Two-electron density-matrix bounds for HPCl⁺, (4e, 4o)

The model geometry is Cs, with these bond lengths in Å: P–Cl 1.95; P–H 1.44. Angle: H–P–Cl 97°. H is the Coulomb Hamiltonian of 4 electrons in the 4 natural orbitals of a ¹A′ CASSCF/cc-pVTZ solution, with 14 inner orbitals (12 a′, 2 a″) kept full. This finite model is defined by its integrals in double precision, and its lower bounds say nothing about the continuum.

Orbitals (Cs labels; main atomic weights; outer means beyond the valence shells):
1 (a′): σ(P–Cl); Cl 3p 67%, P 3p 19%
2 (a″): π(P–Cl); Cl 3p 83%, P 3p 15%
3 (a″): partly outer
4 (a′): σ*(P–Cl); P 3p 31%, Cl 3p 26%, non-valence 33%

The determinant Φ with occupations |2200⟩ lies at −800.5257 hartree. E is H's lowest singlet eigenvalue, in millihartree (mEh) from there, and −E will be called the correlation energy. How closely does each positivity condition bound E, and what does it forbid?

Energy bounds are rounded outwards (lower ones down, upper ones up). The gaps and percentages that follow come from the printed numbers, and are rounded down where marked ≥.

⟨H⟩ is linear in the one- and two-electron density matrices (the moments), so its minimum under conditions that every state obeys is a lower bound, here certified in interval arithmetic. The minimizing moments are called the optimum. With annihilators a, occupations n = a†a and their total N, ⟨B†B⟩ ≥ 0 for any linear combination B of monomials aa (D), a†a† (Q) or a†a (G). For aaa (T1) or a†aa (T2), the three-electron terms cancel in ⟨B†B + BB†⟩ ≥ 0. The moments are spin-invariant, and obey the sum rules ⟨X(N − 4)⟩ = ⟨XS_z⟩ = 0 for X = 1 or a†a. So the 4 electrons form 3 singlet and 3 triplet pairs, as do the 4 holes. The 50 distinct moments fill blocks of these sizes.
operators | A′ | A″
D, Q, spin 0 | 6 | 4
D, Q, spin 1 | 2 | 4
G, spin 0 | 8 | 8
G, spin 1 | 8 | 8
T1, spin 1/2 | 10 | 10
T1, spin 3/2 | 2 | 2
T2, spin 1/2 | 32 | 32
T2, spin 3/2 | 12 | 12

H couples Φ by V = 164 mEh to a function with occupations |1111⟩ that lies Δ = 1233 above it, so those two alone reach about Δ/2 − √(V² + Δ²/4) = −21. Full CI (12 ¹A′ functions) gives a state Ψ with the leading weights |2200⟩ 0.969, |1111⟩ 0.012, |2020⟩ 0.0087, |0202⟩ 0.0063, |0220⟩ 0.0025, |2002⟩ 0.00074 and occupations 1.969, 1.968, 0.035, 0.027. Ψ proves E ≤ −41.1060 and is numerically exact, so a lower bound's gap to that is its own slack. Among cheaper upper bounds, CISD (9 functions) gives −40.25 and CISDT (11 functions) gives −40.42.

In the ladder, Pauli caps each spin orbital at one electron. An eigenvalue is the least value of a condition's mean square over B with coefficients of norm 1, and the last column has those below −10⁻⁵ of the next two conditions, at each optimum.
conditions | E ≥ | gap | gap over −E | seconds | eigenvalues
D | −155.6 | 114.494 | 279% | 0.02 | Q −0.92, G −1.9
D+Pauli | −155.6 | 114.494 | 279% | 0.02 | Q −0.92, G −1.9
DQ | −138.7 | 97.594 | 237% | 0.02 | G −0.31, T1 −0.14
DG | −44.10 | 2.994 | 7.3% | 0.03 | Q −0.011, T1 −0.0085
DQG | −42.197 | 1.091 | 2.7% | 0.05 | T1 −0.0045, T2 −0.0076
DQG+T1 | −41.529 | 0.423 | 1.0% | 0.06 | T2 −0.00049
DQG+T2 | −41.1669 | 0.0609 | 0.15% | 0.1 | –
DQG+T1+T2 | −41.1669 | 0.0609 | 0.15% | 0.1 | –

The D+Pauli optimum violates Q, for example on orbitals 1 [σ(P–Cl)] and 2 [π(P–Cl)]. Take B₁ = a†₁↑a†₁↓ and B₂ = a†₂↑a†₂↓.
rounded mean of | Ψ | D+Pauli
B₁†B₁ = (1−n₁↑)(1−n₁↓) = 1 − n₁↑ − n₁↓ + n₁↑n₁↓ | 0.009 | 0.520
B₂†B₂ = (1−n₂↑)(1−n₂↓) = 1 − n₂↑ − n₂↓ + n₂↑n₂↓ | 0.010 | 0.519
B₁†B₂ = a₁↓a₁↑a†₂↑a†₂↓ = a†₂↑a†₂↓a₁↓a₁↑ | 0.007 | −1.375
In the last column the cross term's size exceeds the Cauchy–Schwarz limit √(0.520×0.519) = 0.519. For B = B₁ + B₂, ⟨B†B⟩ = 0.520 + 0.519 − 2×1.375 = −1.711, against 0.033 in Ψ. In all, Q closes 15% of the D+Pauli gap. Imposing this 2×2 block alone gives E ≥ −147.5, or 48% of the gain from Q. All of Q on these 2 orbitals gives E ≥ −143.3, or 73% of that gain.

The DQ optimum violates G, for example on orbitals 3 [partly outer] and 4 [σ*(P–Cl)]. Take B₁ = a†₄↓a₃↓ and B₂ = a†₃↑a₄↑.
rounded mean of | Ψ | DQ
B₁†B₁ = n₃↓(1−n₄↓) = n₃↓ − n₃↓n₄↓ | 0.014 | 0.001
B₂†B₂ = (1−n₃↑)n₄↑ = n₄↑ − n₃↑n₄↑ | 0.010 | 0.000
B₁†B₂ = a†₃↓a₄↓a†₃↑a₄↑ = a†₃↑a†₃↓a₄↓a₄↑ | 0.007 | 0.045
In the last column B₂ has a mean square of about zero, which by Cauchy–Schwarz leaves no room for such a cross term. For B = B₁ − B₂, ⟨B†B⟩ = 0.001 + 0.000 − 2×0.045 = −0.089, against 0.010 in Ψ. In all, G closes 99% of the DQ gap. Imposing this 2×2 block alone gives E ≥ −133.6, or 5.3% of the gain from G. All of G on these 2 orbitals gives E ≥ −131.9, or 7.0% of that gain.

The DG optimum violates Q, for example on orbitals 1 [σ(P–Cl)] and 4 [σ*(P–Cl)]. Take B₁ = a†₄↑a†₄↓ and B₂ = a†₁↑a†₁↓.
rounded mean of | Ψ | DG
B₁†B₁ = (1−n₄↑)(1−n₄↓) = 1 − n₄↑ − n₄↓ + n₄↑n₄↓ | 0.9802 | 0.9794
B₂†B₂ = (1−n₁↑)(1−n₁↓) = 1 − n₁↑ − n₁↓ + n₁↑n₁↓ | 0.0092 | 0.0084
B₁†B₂ = a₄↓a₄↑a†₁↑a†₁↓ = a†₁↑a†₁↓a₄↓a₄↑ | −0.0799 | −0.0994
In the last column the cross term's size exceeds the Cauchy–Schwarz limit √(0.9794×0.0084) = 0.0907. For B = B₁ + 8B₂, ⟨B†B⟩ = 0.9794 + 64×0.0084 − 16×0.0994 = −0.0734, against 0.2906 in Ψ. In all, Q closes 64% of the DG gap. Imposing this 2×2 block alone gives E ≥ −44.01, or 4.7% of the gain from Q. All of Q on these 2 orbitals gives E ≥ −44.00, or 5.3% of that gain.

The DQG optimum violates T1, for example on orbitals 1 [σ(P–Cl)], 2 [π(P–Cl)], 3 [partly outer] and 4 [σ*(P–Cl)]. Take B₁ = a₃↓a₂↑a₁↑ and B₂ = a₄↑a₁↓a₁↑ (braces are anticommutators).
rounded mean of | Ψ | DQG
{B₁†, B₁} = n₁↑n₂↑n₃↓ + (1−n₁↑)(1−n₂↑)(1−n₃↓) = 1 − n₁↑ − n₂↑ − n₃↓ + n₁↑n₂↑ + n₁↑n₃↓ + n₂↑n₃↓ | 0.0063 | 0.0054
{B₂†, B₂} = n₁↑n₁↓n₄↑ + (1−n₁↑)(1−n₁↓)(1−n₄↑) | 0.0033 | 0.0006
{B₁†, B₂} = [n₁↑ + (1−n₁↑)]a†₂↑a†₃↓a₄↑a₁↓ = a†₂↑a†₃↓a₄↑a₁↓ | 0.0043 | 0.0058
In the last column the cross term's size exceeds the Cauchy–Schwarz limit √(0.0054×0.0006) = 0.0018. For B = B₁ − B₂, ⟨B†B + BB†⟩ = 0.0054 + 0.0006 − 2×0.0058 = −0.0056, against 0.0010 in Ψ. In all, T1 closes 61% of the DQG gap. Imposing this 2×2 block alone gives E ≥ −41.808, or 58% of the gain from T1.

T2 closes 94% of the DQG gap. Its eigenvalue −0.0076 at that optimum belongs to B = 0.52 a†₁↓a₃↓a₂↑ − 0.51 a†₁↓a₃↑a₂↓ + 0.31 n₁↓a₄↑ − 0.23 n₃↓a₄↑ − 0.23 n₃↑a₄↑ + …

T2 closes 86% of the DQG+T1 gap. Its eigenvalue −0.00049 at that optimum belongs to B = 0.54 n₄↑a₁↑ + 0.32 n₄↓a₁↑ + 0.28 a†₃↓a₄↑a₂↓ + 0.28 a†₃↑a₄↑a₂↑ + 0.28 n₃↑a₁↑ + …

The optima's moments, here and above, are uncertified. In this selection, n with no arrow counts both spins, and S is an orbital's spin.
rounded mean of | Ψ | DQG+T1+T2 | DQG+T1 | DQG | DQ
n₁ | 1.969 | 1.969 | 1.968 | 1.968 | 1.885
n₂ | 1.968 | 1.968 | 1.967 | 1.965 | 1.884
n₃ | 0.035 | 0.035 | 0.036 | 0.036 | 0.116
n₄ | 0.027 | 0.028 | 0.028 | 0.030 | 0.115
a†₃↑a†₃↓a₂↓a₂↑ | −0.093 | −0.092 | −0.094 | −0.088 | −0.247
a†₄↑a†₄↓a₁↓a₁↑ | −0.080 | −0.081 | −0.082 | −0.078 | −0.248
a†₃↑a†₃↓a₁↓a₁↑ | −0.050 | −0.049 | −0.049 | −0.050 | −0.092
S₁·S₄ | −0.009 | −0.009 | −0.010 | −0.009 | 0.000
S₂·S₃ | −0.009 | −0.009 | −0.010 | −0.008 | −0.001

So −41.1669 ≤ E ≤ −41.1060. CISD provably holds at least 40.25/42.197 ≥ 95.3% of the correlation energy by DQG, and 40.25/41.1669 ≥ 97.7% by DQG+T1+T2.